The equation of state of the Hubbard model with exchange on the zigzag ladder

Spin-½ electrons move on an infinite one-dimensional lattice. The bonds are of two types:
  α (first neighbours): j–(j+1)
  β (second neighbours): j–(j+2)
Each site has four bonds.

  H = Σ_bonds [−t T_ij + J S_i·S_j] + Σ_sites U d_i,

with T_ij = Σ_σ (c†_iσ c_jσ + h.c.), n_i = n_i↑ + n_i↓, d_i = n_i↑ n_i↓ and S_i the spin at i. Here t = 1, J = 1 and U = 6. Let e(n) be the ground-state energy per site at n electrons per site. What do bounds on it prove about the chemical potential, the charge gap at n = 1 and phase separation?

Bounds are rounded outwards (lower ones down, upper ones up), and the lines' intercepts down; a tiny safety margin can shift even round values. Percentages come from the printed numbers.

Lower bounds come from Anderson's argument. In a symmetry-averaged state equivalent terms have equal means, so one cell of H − μ Σ n_i has the same mean as any cluster operator h with the same total coefficient for each type of term. That mean is at least the lowest level of h over all particle numbers. The coefficients are optimized on the sites 0 1 2 3, and then on 0 1 2 3 4 5 6 7, there with T_ij and S_i·S_j allowed on further pairs, in 11 s a point. Upper bounds are from matrix-product states of bond dimension up to 56. The gap between the two is given relative to the energy that the upper bound gains over uncorrelated sites, filled at random so as to minimize just the on-site terms.

At n = 1, with sites numbered from 1 as listed, the coefficients on four sites, at μ = 4.99, round to
  h = −0.8(T_12 + T_34)/2 − 0.2 T_23 − (T_13 + T_24)/2 + 0.33(S_1·S_2 + S_3·S_4)/2 + 0.67 S_2·S_3 + (S_1·S_3 + S_2·S_4)/2 + 0.6(d_1 + d_4)/2 + 5.4(d_2 + d_3)/2 − 1.28(n_1 + n_4)/2 − 3.71(n_2 + n_3)/2.
With 0, 1, 2, … electrons the lowest levels are about 0.00, −2.49, −4.96, −5.75, −6.677, −6.629, −6.662, −5.16, −3.98. The proved minimum gives e ≥ −6.6772 + 4.99 ≥ −1.688.

The table's other lower bounds, including all those on 8 sites, come from separate certificates that are not shown. Unless stated otherwise, what follows uses the better lower bound in each row. Each certificate holds at every density, as a line of slope μ below e(n).
n | lower bound, 4 sites | lower bound, 8 sites | upper bound | uncorrelated sites | gap | the better bound's line
1/3 | −1.323 | −1.219 | −1.160 | 0 | 5.1% | −0.389 − 2.492n
1/2 | −1.968 | −1.553 | −1.446 | 0 | 7.4% | −1.252 − 0.603n
2/3 | −1.895 | −1.544 | −1.457 | 0 | 6.0% | −1.988 + 0.666n
3/4 | −1.850 | −1.466 | −1.379 | 0 | 6.3% | −2.269 + 1.07n
1 | −1.688 | −1.040 | −0.955 | 0 | 8.9% | −4.078 + 3.038n
4/3 | 0.594 | 0.835 | 0.929 | 2.000 | 8.8% | −8.008 + 6.632n
3/2 | 1.770 | 1.990 | 2.073 | 3.000 | 9.0% | −8.756 + 7.164n
5/3 | 3.179 | 3.264 | 3.310 | 4.000 | 6.7% | −9.895 + 7.895n
7/4 | 3.884 | 3.924 | 3.964 | 4.500 | 7.5% | −10.383 + 8.175n
Exactly, e(0) = 0 and e(2) = 6.

Since e is convex, its slopes on either side of n lie between those of any chords to a lower and a higher density. The best chords give:
  n = 1/3: μ ≥ (−1.219 − 0)/(1/3) ≥ −3.66 and μ ≤ (−1.446 + 1.219)/(1/6) ≤ −1.36
  n = 1/2: μ ≥ (−1.553 + 1.160)/(1/6) ≥ −2.36 and μ ≤ (−1.457 + 1.553)/(1/6) ≤ 0.58
  n = 2/3: μ ≥ (−1.544 + 1.446)/(1/6) ≥ −0.59 and μ ≤ (−0.955 + 1.544)/(1/3) ≤ 1.77
  n = 3/4: μ ≥ (−1.466 + 1.446)/0.25 ≥ −0.08 and μ ≤ (−0.955 + 1.466)/0.25 ≤ 2.05
  n = 1: μ ≥ (−1.040 + 1.379)/0.25 ≥ 1.35 and μ ≤ (0.929 + 1.040)/(1/3) ≤ 5.91
  n = 4/3: μ ≥ (0.835 + 0.955)/(1/3) ≥ 5.37 and μ ≤ (3.310 − 0.835)/(1/3) ≤ 7.43
  n = 3/2: μ ≥ (1.990 − 0.929)/(1/6) ≥ 6.36 and μ ≤ (3.964 − 1.990)/0.25 ≤ 7.90
  n = 5/3: μ ≥ (3.264 − 2.073)/(1/6) ≥ 7.14 and μ ≤ (6 − 3.264)/(1/3) ≤ 8.21
  n = 7/4: μ ≥ (3.924 − 2.073)/0.25 ≥ 7.40 and μ ≤ (6 − 3.924)/0.25 ≤ 8.31
The charge gap at n = 1, the jump of the slope, is at most 5.91 − 1.35 = 4.56. Chords cannot show that it is positive.

If two densities coexist, e is linear between them. That rules out these pairs, and any that enclose them:
  0 and 1/2: mixed with weights 1/3 and 2/3, they have energy at least −1.036, but e(1/3) ≤ −1.160;
  1/3 and 2/3: mixed with weights 1/2 and 1/2, they have energy at least −1.382, but e(1/2) ≤ −1.446;
  1/2 and 1: mixed with weights 1/2 and 1/2, they have energy at least −1.297, but e(3/4) ≤ −1.379;
  3/4 and 4/3: mixed with weights 4/7 and 3/7, they have energy at least −0.480, but e(1) ≤ −0.955;
  1 and 3/2: mixed with weights 1/3 and 2/3, they have energy at least 0.980, but e(4/3) ≤ 0.929;
  3/2 and 2: mixed with weights 1/2 and 1/2, they have energy at least 3.995, but e(7/4) ≤ 3.964.

At a given μ the density minimizes e − μn. A line a + sn and a trial value Φ of e − μn then require a + (s − μ)n ≤ Φ.
  At μ = −0.5 the state with n = 1/2 reaches −1.196, so n ≥ (−1.196 + 0.389)/(−2.492 + 0.5) ≥ 0.40 and n ≤ (−1.196 + 1.988)/(0.666 + 0.5) ≤ 0.68.
  At μ = 2 the state with n = 1 reaches −2.955, so n ≥ (−2.955 + 2.269)/(1.07 − 2) ≥ 0.73 and n ≤ (−2.955 + 4.078)/(3.038 − 2) ≤ 1.09.
  At μ = 4 the state with n = 1 reaches −4.955, so n ≥ (−4.955 + 2.269)/(1.07 − 4) ≥ 0.91 and n ≤ (−4.955 + 8.008)/(6.632 − 4) ≤ 1.16.
  At μ = 6 the state with n = 4/3 reaches −7.071, so n ≥ (−7.071 + 4.078)/(3.038 − 6) ≥ 1.01 and n ≤ (−7.071 + 8.756)/(7.164 − 6) ≤ 1.45.